Density-matrix bounds for BiN as its bond stretches, (10e, 8o)

The bond length is set to r = 1.6, 1.91, 2.3, 2.8, 3.2, 3.8 and 4.8 Å. At each point H is the Coulomb Hamiltonian of 10 electrons in the 8 natural orbitals of a ¹A₁ CASSCF/def2-SVP (core potential on Bi) solution, with 10 inner orbitals (5 a₁, 1 a₂, 2 b₁, 2 b₂) kept full. This finite model is defined by its integrals in double precision, and its lower bounds say nothing about the continuum.

Orbitals at 1.91 Å (C2v labels; main atomic weights):
1 (a₁): mainly s (σ); Bi 6s 77%, N 2s 21%
2 (a₁): mainly s (σ); N 2s 68%, Bi 6s 14%
3 (a₁): σ; N 2p 62%, Bi 6p 34%
4 (b₁), 5 (b₂): π; N 2p 54%, Bi 6p 45%
6 (b₁), 7 (b₂): π*; Bi 6p 53%, N 2p 46%
8 (a₁): σ*; Bi 6p 50%, N 2p 27%

E(r) is H's lowest singlet eigenvalue, in millihartree (mEh) from −267.808 hartree. The correlation energy will mean its depth below the restricted Hartree–Fock solution of H that is reached from Φ, the closed-shell determinant of these orbitals with most weight in that state. How do the lower bounds hold up along this path, and do MP2 or coupled cluster fall below them?

Energy bounds are rounded outwards (lower ones down, upper ones up), and MP2, CCSD and CCSD(T) energies towards E. The bounds' gaps, and the percentages that follow, come from the printed numbers, and are rounded up where marked ≤.

⟨H⟩ is linear in the one- and two-electron density matrices (the moments), so its minimum under conditions that every state obeys is a lower bound, here certified in interval arithmetic. The minimizing moments are called the optimum. With annihilators a, occupations n = a†a and their total N, ⟨B†B⟩ ≥ 0 for any linear combination B of monomials aa (D), a†a† (Q) or a†a (G). For aaa (T1) or a†aa (T2), the three-electron terms cancel in ⟨B†B + BB†⟩ ≥ 0. The moments are spin-invariant, and obey the sum rules ⟨X(N − 10)⟩ = ⟨XS_z⟩ = 0 for X = 1 or a†a.

Full CI gives the trial state Ψ (¹A₁), which is numerically exact, so the gaps below are the lower bounds' own slack.
r | natural occupations | weight of Φ | correlation energy | E ≤
1.6 Å | 2.00 1.99 1.97 1.92 1.92 0.09 0.09 0.03 | 0.90 | 138 | −53.385
1.91 Å | 2.00 1.99 1.94 1.85 1.85 0.15 0.15 0.06 | 0.83 | 180 | −181.19
2.3 Å | 2.00 1.99 1.87 1.64 1.64 0.36 0.36 0.13 | 0.63 | 219 | −159.29
2.8 Å | 2.00 2.00 1.60 1.24 1.24 0.76 0.76 0.40 | 0.27 | 257 | −123.847
3.2 Å | 2.00 2.00 1.36 1.10 1.10 0.90 0.90 0.64 | 0.15 | 300 | −116.303
3.8 Å | 2.00 2.00 1.17 1.03 1.03 0.97 0.97 0.83 | 0.09 | 390 | −113.637
4.8 Å | 2.00 2.00 1.05 1.01 1.01 0.99 0.99 0.95 | 0.07 | 419 | −112.837

Lower bounds, with each gap as a share of the correlation energy:
r | DQ | DQG | DQG+T1 | DQG+T1+T2
1.6 Å | −766 (516%) | −62.63 (6.7%) | −60.27 (5.0%) | −54.542 (0.84%)
1.91 Å | −1135 (530%) | −194.83 (7.6%) | −192.02 (6.0%) | −183.47 (1.3%)
2.3 Å | −1410 (571%) | −175.00 (7.2%) | −171.54 (5.6%) | −163.04 (1.7%)
2.8 Å | −1640 (590%) | −135.53 (4.5%) | −130.17 (2.5%) | −125.599 (0.68%)
3.2 Å | −1768 (551%) | −121.94 (1.9%) | −118.201 (0.63%) | −116.664 (0.12%)
3.8 Å | −1907 (460%) | −115.075 (0.37%) | −113.905 (0.069%) | −113.659 (0.0056%)
4.8 Å | −2069 (467%) | −112.949 (0.027%) | −112.867 (0.0072%) | −112.839 (≤ 0.00048%)
mean seconds | 0.05 | 0.09 | 0.2 | 1.4

Next is the DQG optimum, uncertified. An eigenvalue is the least value of a condition's mean square over B with coefficients of norm 1 (– if above −10⁻⁵).
r | DQG gap | largest difference from Ψ's occupations | T1 eigenvalue | T2 eigenvalue | gap closed by T1
1.6 Å | 9.245 | 0.014 | −0.0049 | −0.0072 | 26%
1.91 Å | 13.64 | 0.024 | −0.0086 | −0.016 | 21%
2.3 Å | 15.71 | 0.011 | −0.021 | −0.031 | 22%
2.8 Å | 11.683 | 0.050 | −0.048 | −0.064 | 46%
3.2 Å | 5.637 | 0.072 | −0.054 | −0.075 | 66%
3.8 Å | 1.438 | 0.049 | −0.063 | −0.097 | 81%
4.8 Å | 0.112 | 0.014 | −0.071 | −0.11 | 73%

At 1.91 Å, Ψ has the leading weights |22222000⟩ 0.833, |22202200⟩ 0.037, |22220020⟩ 0.037 (digits are occupations of that point's natural orbitals, in order). The DQG optimum violates T2, for example on orbitals 4, 5 [π] and 7 [π*]. Take B₁ = a†₄↑a₇↑a₅↑ and B₂ = a†₄↓a₇↓a₅↑ (braces are anticommutators).
rounded mean of | Ψ | DQG
{B₁†, B₁} = (1−n₄↑)n₅↑n₇↑ + n₄↑(1−n₅↑)(1−n₇↑) = n₄↑ − n₄↑n₅↑ − n₄↑n₇↑ + n₅↑n₇↑ | 0.011 | 0.010
{B₂†, B₂} = (1−n₄↓)n₅↑n₇↓ + n₄↓(1−n₅↑)(1−n₇↓) | 0.012 | 0.003
{B₁†, B₂} = −[n₅↑ + (1−n₅↑)]a†₄↓a†₇↑a₇↓a₄↑ = −a†₄↓a†₇↑a₇↓a₄↑ | −0.005 | −0.011
In the last column the cross term's size exceeds the Cauchy–Schwarz limit √(0.010×0.003) = 0.005. For B = B₁ + B₂, ⟨B†B + BB†⟩ = 0.010 + 0.003 − 2×0.011 = −0.009, against 0.013 in Ψ. Alone, this 2×2 block gives E ≥ −194.70, closing 1.0% of the gap.

That optimum also violates T1, for example on orbitals 5 [π] and 6, 7 [π*]. Take B₁ = a₇↑a₆↓a₅↑ and B₂ = a₇↑a₆↑a₅↓.
rounded mean of | Ψ | DQG
{B₁†, B₁} = n₅↑n₆↓n₇↑ + (1−n₅↑)(1−n₆↓)(1−n₇↑) = 1 − n₅↑ − n₆↓ − n₇↑ + n₅↑n₆↓ + n₅↑n₇↑ + n₆↓n₇↑ | 0.0108 | 0.0137
{B₂†, B₂} = n₅↓n₆↑n₇↑ + (1−n₅↓)(1−n₆↑)(1−n₇↑) | 0.0113 | 0.0038
{B₁†, B₂} = [n₇↑ + (1−n₇↑)]a†₅↑a†₆↓a₆↑a₅↓ = a†₅↑a†₆↓a₆↑a₅↓ | 0.0054 | 0.0111
In the last column the cross term's size exceeds the Cauchy–Schwarz limit √(0.0137×0.0038) = 0.0072. For B = B₁ − B₂, ⟨B†B + BB†⟩ = 0.0137 + 0.0038 − 2×0.0111 = −0.0047, against 0.0113 in Ψ. Alone, this 2×2 block gives E ≥ −194.81, closing 0.1% of the gap.

At 2.3 Å, where the DQG gap is largest in mEh, Ψ has the leading weights |22222000⟩ 0.635, |22202200⟩ 0.084, |22220020⟩ 0.084. The DQG optimum violates T2, for example on orbitals 3 [σ], 4, 5 [π] and 8 [σ*]. Take B₁ = a†₄↓a₄↑a₃↑, B₂ = a†₅↓a₅↑a₃↑ and B₃ = a†₈↓a₈↑a₃↑.
rounded mean of | Ψ | DQG
{B₁†, B₁} = n₃↑n₄↑(1−n₄↓) + (1−n₃↑)(1−n₄↑)n₄↓ = n₄↓ + n₃↑n₄↑ − n₃↑n₄↓ − n₄↑n₄↓ | 0.041 | 0.042
{B₂†, B₂} = n₃↑n₅↑(1−n₅↓) + (1−n₃↑)(1−n₅↑)n₅↓ | 0.041 | 0.042
{B₃†, B₃} = n₃↑n₈↑(1−n₈↓) + (1−n₃↑)(1−n₈↑)n₈↓ | 0.020 | 0.000
{B₁†, B₂} = [n₃↑ + (1−n₃↑)]a†₄↑a†₅↓a₅↑a₄↓ = a†₄↑a†₅↓a₅↑a₄↓ | −0.039 | −0.043
{B₁†, B₃} = [n₃↑ + (1−n₃↑)]a†₄↑a†₈↓a₈↑a₄↓ = a†₄↑a†₈↓a₈↑a₄↓ | 0.003 | 0.010
{B₂†, B₃} = [n₃↑ + (1−n₃↑)]a†₅↑a†₈↓a₈↑a₅↓ = a†₅↑a†₈↓a₈↑a₅↓ | 0.003 | 0.010
For B = B₁ + B₂ − B₃, the last column gives ⟨B†B + BB†⟩ = 0.042 + 0.042 + 0.000 − 2×0.043 − 2×0.010 − 2×0.010 = −0.042, against 0.012 in Ψ. Alone, this 3×3 block gives E ≥ −173.46, closing 9.8% of the gap.

That optimum also violates T1, for example on orbitals 3 [σ], 4 [π], 6 [π*] and 8 [σ*]. Take B₁ = a₆↓a₆↑a₃↑, B₂ = a₈↑a₆↓a₄↑ and B₃ = a₈↑a₆↑a₄↓.
rounded mean of | Ψ | DQG
{B₁†, B₁} = n₃↑n₆↑n₆↓ + (1−n₃↑)(1−n₆↑)(1−n₆↓) = 1 − n₃↑ − n₆↑ − n₆↓ + n₃↑n₆↑ + n₃↑n₆↓ + n₆↑n₆↓ | 0.144 | 0.156
{B₂†, B₂} = n₄↑n₆↓n₈↑ + (1−n₄↑)(1−n₆↓)(1−n₈↑) | 0.036 | 0.037
{B₃†, B₃} = n₄↓n₆↑n₈↑ + (1−n₄↓)(1−n₆↑)(1−n₈↑) | 0.020 | 0.016
{B₁†, B₂} = −[n₆↓ + (1−n₆↓)]a†₃↑a†₆↑a₈↑a₄↑ = −a†₃↑a†₆↑a₈↑a₄↑ | 0.056 | 0.069
{B₁†, B₃} = [n₆↑ + (1−n₆↑)]a†₃↑a†₆↓a₈↑a₄↓ = a†₃↑a†₆↓a₈↑a₄↓ | −0.013 | −0.034
{B₂†, B₃} = [n₈↑ + (1−n₈↑)]a†₄↑a†₆↓a₆↑a₄↓ = a†₄↑a†₆↓a₆↑a₄↓ | 0.000 | 0.003
For B = B₁ − 2B₂ + 2B₃, the last column gives ⟨B†B + BB†⟩ = 0.156 + 4×0.037 + 4×0.016 − 4×0.069 − 4×0.034 − 8×0.003 = −0.068, against 0.092 in Ψ. Alone, this 3×3 block gives E ≥ −174.97, closing 0.2% of the gap.

At 4.8 Å, Ψ has the leading weights |22211110⟩ 0.089, |22112101⟩ 0.084, |22121011⟩ 0.084. The DQG optimum violates T1, for example on orbitals 3 [σ], 5 [π], 7 [π*] and 8 [σ*]. Take B₁ = a₇↑a₃↓a₃↑ and B₂ = a₈↑a₅↓a₃↑.
rounded mean of | Ψ | DQG
{B₁†, B₁} = n₃↑n₃↓n₇↑ + (1−n₃↑)(1−n₃↓)(1−n₇↑) = 1 − n₃↑ − n₃↓ − n₇↑ + n₃↑n₃↓ + n₃↑n₇↑ + n₃↓n₇↑ | 0.334 | 0.528
{B₂†, B₂} = n₃↑n₅↓n₈↑ + (1−n₃↑)(1−n₅↓)(1−n₈↑) | 0.166 | 0.028
{B₁†, B₂} = [n₃↑ + (1−n₃↑)]a†₃↓a†₇↑a₈↑a₅↓ = a†₃↓a†₇↑a₈↑a₅↓ | −0.222 | −0.194
In the last column the cross term's size exceeds the Cauchy–Schwarz limit √(0.528×0.028) = 0.122. For B = B₁ + 2B₂, ⟨B†B + BB†⟩ = 0.528 + 4×0.028 − 4×0.194 = −0.136, against 0.110 in Ψ. Alone, this 2×2 block, the better of two tried, gives E ≥ −112.937, closing 11% of the gap.

MP2, CCSD (iterated from the CISD amplitudes) and CCSD(T) are floating-point values for the same H, on the restricted Hartree–Fock solution that Φ relaxes to. A value below a lower bound is marked with the first rung that shows it. A – means that the method was not run, the reference being too poor, or did not converge. Unmarked values lie above E.
r | HOMO–LUMO gap (hartree) | MP2 | CCSD | CCSD(T)
1.6 Å | 0.58 | −63.3 < DQG | −49.9 | −50.8
1.91 Å | 0.43 | −212.2 < DQG | −173.9 | −175.5
2.3 Å | 0.26 | −29.2 | −151.6 | −214.9 < DQG
2.8 Å | 0.24 | 72.8 | – | –
3.2 Å | 0.23 | 113.8 | – | –
3.8 Å | 0.14 | 124.4 | – | –
4.8 Å | 0.11 | 98.7 | – | –
MP2 is below this H's exact energy at 1.6 Å and 1.91 Å, at 1.91 Å by at least −183.47 − (−212.2) = 28.73 mEh (16% of the correlation energy). CCSD(T) is below this H's exact energy at 2.3 Å, by at least −163.04 − (−214.9) = 51.86 mEh (24% of the correlation energy).

One point's lower bound and another's upper bound enclose E(4.8 Å) − E(1.91 Å), which the trial energies put at 68.353.
conditions | at least | at most | width over that
DQG | −112.949 − (−181.19) = 68.241 | −112.837 − (−194.83) = 81.993 | 20%
DQG+T1 | −112.867 − (−181.19) = 68.323 | −112.837 − (−192.02) = 79.183 | 16%
DQG+T1+T2 | −112.839 − (−181.19) = 68.351 | −112.837 − (−183.47) = 70.633 | 3.3%
DQG proves that 1.91 Å is the lowest of these points in this orbital space, whereas DQ cannot rule out 1.6 Å, 2.3 Å, 2.8 Å, 3.2 Å, 3.8 Å or 4.8 Å.